Closed-form bounds for a C₁₅H₁₁ radical with three hexagons in the Hubbard model

The molecule is C₁₅H₁₁, with the SMILES [CH2]c1cccc2cc3ccccc3cc12. Its 15 carbons, numbered in that order, have one π orbital each, and the 17 bonds are 1–2–…–15, 2–15, 6–15 and 8–13. The Hamiltonian is H = −t Σ hᵢⱼ + U Σ nᵢ↑nᵢ↓, where hᵢⱼ = Σσ (c†ᵢσ cⱼσ + h.c.) hops along a bond. Here t = 1 and U = 1, so energies are in units of t.

We bracket E₀, the lowest energy of this finite lattice model with 15 π electrons, from the bond graph and its spectrum. Working figures are rounded, while bounds come from interval arithmetic.

Bounds are rounded outwards (lower ones down, upper ones up), and working figures to the nearest. Gaps and percentages come from the printed bounds.

The graph is bipartite, with the eight atoms 1, 3, 5, 7, 9, 11, 13 and 15 on one sublattice and seven on the other, so by Lieb's theorem the ground state has spin 1/2. Its adjacency matrix A has one zero eigenvalue, and the others are ±x, where y = x² solves y⁷ − 17y⁶ + 112y⁵ − 369y⁴ + 654y³ − 616y² + 277y − 42 = 0. So x = 2.4393, 2.0509, 1.5094, 1.4142, 1.1301, 1 and 0.5370. Dropping the repulsion gives E₀ ≥ −2Σx ≥ −20.162.

Langer and Mattis's bound splits H − 3.75 by spin, into two copies of Tσ + 0.25Σsᵢ(nᵢσ − ½), where Tσ is one spin's hopping and sᵢ = 2nᵢ,−σ − 1 = ±1 is conserved. With s the diagonal matrix of those signs, each is at least −½tr√(A² + 0.0625 − 0.25(As + sA)). Changing sign on one sublattice reverses only the last term, so by concavity it can be dropped:
E₀ ≥ 3.75 − tr√(A² + 0.0625) ≈ 3.75 − 2(2.4521 + 2.0661 + 1.5300 + 1.4361 + 1.1574 + 1.0308 + 0.5923) − 0.25 = −17.0296, and the certified bound is E₀ ≥ −17.030.

Counting closed walks avoids the eigenvalues. From tr A² = 34, Jensen's inequality gives E₀ ≥ 3.75 − 15√(34/15 + 0.0625) ≥ −19.143. The graph has 17 bonds, 24 two-bond paths, 33 three-bond paths, five three-armed stars and three 6-cycles, so tr A⁴ = 2×17 + 4×24 = 130 and tr A⁶ = 2×17 + 12×24 + 6×33 + 12×5 + 12×3 = 616. The Gauss rule with these moments of y = x² has nodes at the roots of 397y² − 2410y + 2022, 1.0056 and 5.0650, with weights 10.3401 and 4.6599. It can only overestimate √(y + 0.0625), whose fourth derivative is negative, so E₀ ≥ −17.489, which recovers 78% of the 2.113 that Jensen lost.

For upper bounds, let the two spins fill the negative levels of −A with opposite staggered potentials ±Δ. At Δ = 0.05, with ω = √(x² + Δ²), each eigenvalue ±x contributes −x²/ω to the hopping energy and Δ/ω to the total staggered moment.

x | eigenvalues | ω | x²/ω | Δ/ω
2.4393 | 2 | 2.4398 | 2.4388 | 0.0205
2.0509 | 2 | 2.0515 | 2.0503 | 0.0244
1.5094 | 2 | 1.5102 | 1.5086 | 0.0331
1.4142 | 2 | 1.4151 | 1.4133 | 0.0353
1.1301 | 2 | 1.1312 | 1.1290 | 0.0442
1.0000 | 2 | 1.0012 | 0.9988 | 0.0499
0.5370 | 2 | 0.5393 | 0.5347 | 0.0927
0.0000 | 1 | 0.0500 | 0.0000 | 1.0000

The hopping energy is −20.1470, and the moment per atom is m = 0.10668. Each atom's double occupancy is (1 − mᵢ²)/4, and uneven moments only lower the total, so this spin-density wave's repulsion is at most 3.75(1 − m²) ≈ 3.7073, and E₀ ≤ −16.439. A self-consistent unrestricted determinant reaches −16.492, with |n↑ − n↓| = 0.52 (1), 0.25 (3), 0.24 (5), 0.11 (7), 0.07 (2), 0.06 (4), 0.04 (14, 15), 0.03 (6, 9, 11, 13), 0.02 (8, 12) and 0.01 (10) on the atoms in brackets.

A product of singlets puts the six-electron ground state on the hexagons {2, 3, 4, 5, 6, 15} and {8, 9, 10, 11, 12, 13} (at most −6.6011 each), and leaves one electron on each of atoms 1, 7 and 14. The other five bonds average to zero, so E₀ ≤ −13.202.

With the unrestricted determinant, −17.030 ≤ E₀ ≤ −16.492, a gap of 3.3% of that state's binding energy from separate atoms. Redoing the closed-form constructions at other U gives:

U | E₀ ≥ | ≤ spin-density wave | ≤ product of singlets | gap to the best of these
0.5 | −18.506 | −18.295 | −14.550 | 1.2%
2 | −14.558 | −12.812 | −10.818 | 14%
4 | −11.038 | −7.798 | −7.337 | 42%
8 | −7.157 | −4.151 | −4.096 | 72%
16 | −4.028 | −2.112 | −2.120 | 90%